Exactly solvable pieces for the SU(3) Heisenberg model on a partly diamond-decorated Shastry–Sutherland lattice, J = (1, 1, 1)

SU(3) spins, each with three colours, sit on the infinite Shastry–Sutherland lattice with each bond of one kind replaced by a bonded pair of sites, each joined to both its ends. Its 2D cell has eight sites (A1 to A4, B1 to B4), and A2(0,1) is A2 shifted by (0,1) cells. Each cell's 18 bonds form three symmetry classes:
class 1, J₁ = 1: A1–A2, A1–A2(0,1), A1–A3, A1–A3(−1,0), A2–A4, A2–A4(−1,0), A3–A4, A3–A4(0,1) (original bonds, making a connected net)
class 2, J₂ = 1: A1–B3, A1–B4, A2–B1, A2–B2, A3–B1, A3–B2, A4–B3(1,−1), A4–B4(1,−1) (making squares)
class 3, J₃ = 1: B1–B2, B3–B4 (making dimers)
H = Σ J Pᵢⱼ counts each bond once, and Pᵢⱼ swaps two sites' colours. Bound the ground-state energy per site, e.

Decimal bounds are rounded outwards (lower ones down, upper ones up). Gaps and percentages come from the printed numbers.

Let pₖ be the mean of ⟨P⟩ over class k. The classes have 1, 1 and 1/4 bonds per site, so e = p₁ + p₂ + (1/4)p₃. An operator inequality on a small piece, averaged over its symmetry copies, constrains p₁, p₂ and p₃ in any state. Minimizing e under such constraints gives a lower bound. A piece's sites are numbered as listed. The sum C of all swaps within a set equals Σ (column − row) over the boxes of its Young diagram, which has at most three rows, and subsets' diagrams combine by the Littlewood–Richardson rule. Diagrams are given by row lengths, in the order of the C terms.

Single bonds allow −1 ≤ p₁, p₂, p₃ ≤ 1, so e ≥ −9/4, with the optimum p = (−1, −1, −1).

Stars.
(a) On the three-arm star {B1, A2, A3, B2}, P₁₂+P₁₃+P₁₄ = C(1…4) − C(2…4) has minimum −2, at [2,1,1] [2,1] (C = −2, 0), and next −1, at [3,1] [3] (C = 2, 3). Its bonds 1–2, 1–3 (class 2) and 1–4 (class 3) give 2p₂ + p₃ ≥ −2, which the last optimum's −3 violates.
(b) On the six-arm star {A1, A2, A3, B3, B4, A2(0,1), A3(−1,0)}, P₁₂+P₁₃+P₁₄+P₁₅+P₁₆+P₁₇ = C(1…7) − C(2…7) has minimum −2, at [3,3,1] [3,3] (C = 1, 3), [4,2,1] [4,2] (C = 3, 5) and [5,1,1] [5,1] (C = 7, 9), and next −1. Its bonds 1–2, 1–3, 1–6, 1–7 (class 1) and 1–4, 1–5 (class 2) give 4p₁ + 2p₂ ≥ −2, which the last optimum's −6 violates.
By (a) and (b), e = (1/4)(2p₂ + p₃) + (1/4)(4p₁ + 2p₂) ≥ −1/2 − 1/2 = −1, now at p = (0, −1, 0).

Simplices gain nothing, as p = (0, −1, 0) still satisfies the one inequality kept for these pieces: 2p₂ + p₃ ≥ −3, from equal weights on the triangle {A3, B1, B2}.

Complete multipartite pieces.
(c) On the square {A1, B1, A2, A3} (opposite corners first), P₁₃+P₁₄+P₂₃+P₂₄ = C(1…4) − C(3,4) − C(1,2) has minimum −2, at [2,1,1] [2] [1,1] (C = −2, 1, −1) and [2,2] [2] [2] (C = 0, 1, 1), up to swapping like groups of sites, and next 0, for example at [2,1,1] [1,1] [1,1] (C = −2, −1, −1). Its bonds 1–3, 1–4 (class 1) and 2–3, 2–4 (class 2) give 2p₁ + 2p₂ ≥ −2, which the last optimum's −2 just meets.
They gain nothing, as p = (−1/4, −1/2, −1) has the same energy and satisfies the earlier ones and all 5 inequalities kept for these pieces. The others aren't listed here.

Pieces with weighted inner bonds gain nothing, as p = (−1/4, −1/2, −1) still satisfies all 12 inequalities kept for these pieces, which aren't listed here.

Trial states give upper bounds.
A group of n sites, antisymmetrized in n colours, has P = −1 inside. Between groups of n and m sites with s colours in common, ⟨P⟩ = s/(nm).
Colour {A1, B3, B4} with 1,2,3, {A2, B1, B2} with 1,2,3, {A3, A4} with 1,2, {A1(0,1), B3(0,1), B4(0,1)} with 1,2,3, {A2(0,1), B1(0,1), B2(0,1)} with 1,2,3 and {A3(0,1), A4(0,1)} with 1,3, and repeat by (1,0) and (0,2). Then p₁ = (2 × (−1) + 2 × 1/4 + 12 × 1/3)/16 = 5/32, p₂ = (8 × (−1) + 8 × 1/3)/16 = −1/3 and p₃ = −1, so e ≤ −41/96 < −0.4270.
Random colours have e = 3/4, and the trial state gains 113/96 on that.

Each row keeps the pieces above it, except in the last column. Gaps run from the exact fractions above to the −41/96 of the trial state, relative to that gain.
pieces added | inequalities kept for these pieces (the strongest for each left side) | e ≥ | gap | e ≥ from these and single bonds
single bonds | 6 | −2.2500 | 155% | −2.2500
stars | 8 | −1.0000 | 49% | −1.0000
simplices | 1 | −1.0000 | 49% | −2.2500
complete multipartite pieces | 5 | −1.0000 | 49% | −1.2500
pieces with weighted inner bonds | 12 | −1.0000 | 49% | −1.7500
The last column also rests on:
  8p₂ + p₃ ≥ −5, from weights 3 (2–3, 2–4) and 1 (1–2, 1–3, 1–4) on the braced square {B1, B2, A2, A3}
  for complete multipartite pieces, e = (1/4)p₃ + (1/2)(2p₁ + 2p₂) ≥ −1/4 − 1 = −5/4
  for pieces with weighted inner bonds, e = p₁ + (1/8)p₃ + (1/8)(8p₂ + p₃) ≥ −1 − 1/8 − 5/8 = −7/4
Of the inequalities kept in all rows together, 21 aren't printed above, as no bound in the table needs them.

So −1.0000 ≤ e ≤ −0.4270. The trial state leaves slack 1/3 in (a) and 47/24 in (b). Multiplied by 1/4 and 1/4, that is 15% and 85% of the gap of 55/96. With e ≤ −41/96, single bonds and the lettered inequalities force −0.823 ≤ p₁ ≤ 0.573; p₂ ≤ 0.646.

With unweighted pieces alone, the bound depends on the number of colours as follows:
colours | inequalities that decide | e ≥
2 | 4p₁ + 2p₂ ≥ −1 (six-arm star); 2p₂ + p₃ ≥ 0 (triangle) | −1/4
3 | 2p₂ + p₃ ≥ −2 (three-arm star); 4p₁ + 2p₂ ≥ −2 (six-arm star) | −1
4 | p₃ ≥ −1 (bond); 4p₁ + 4p₂ ≥ −4 (complete bipartite graph of 2 + 4 sites) | −5/4
5 | p₂ ≥ −1 (bond); p₃ ≥ −1 (bond); 4p₁ + 2p₂ ≥ −4 (six-arm star) | −7/4
6 | p₂ ≥ −1 (bond); p₃ ≥ −1 (bond); 4p₁ + 2p₂ ≥ −5 (six-arm star) | −2
8 | p₁ ≥ −1 (bond); p₂ ≥ −1 (bond); p₃ ≥ −1 (bond) | −9/4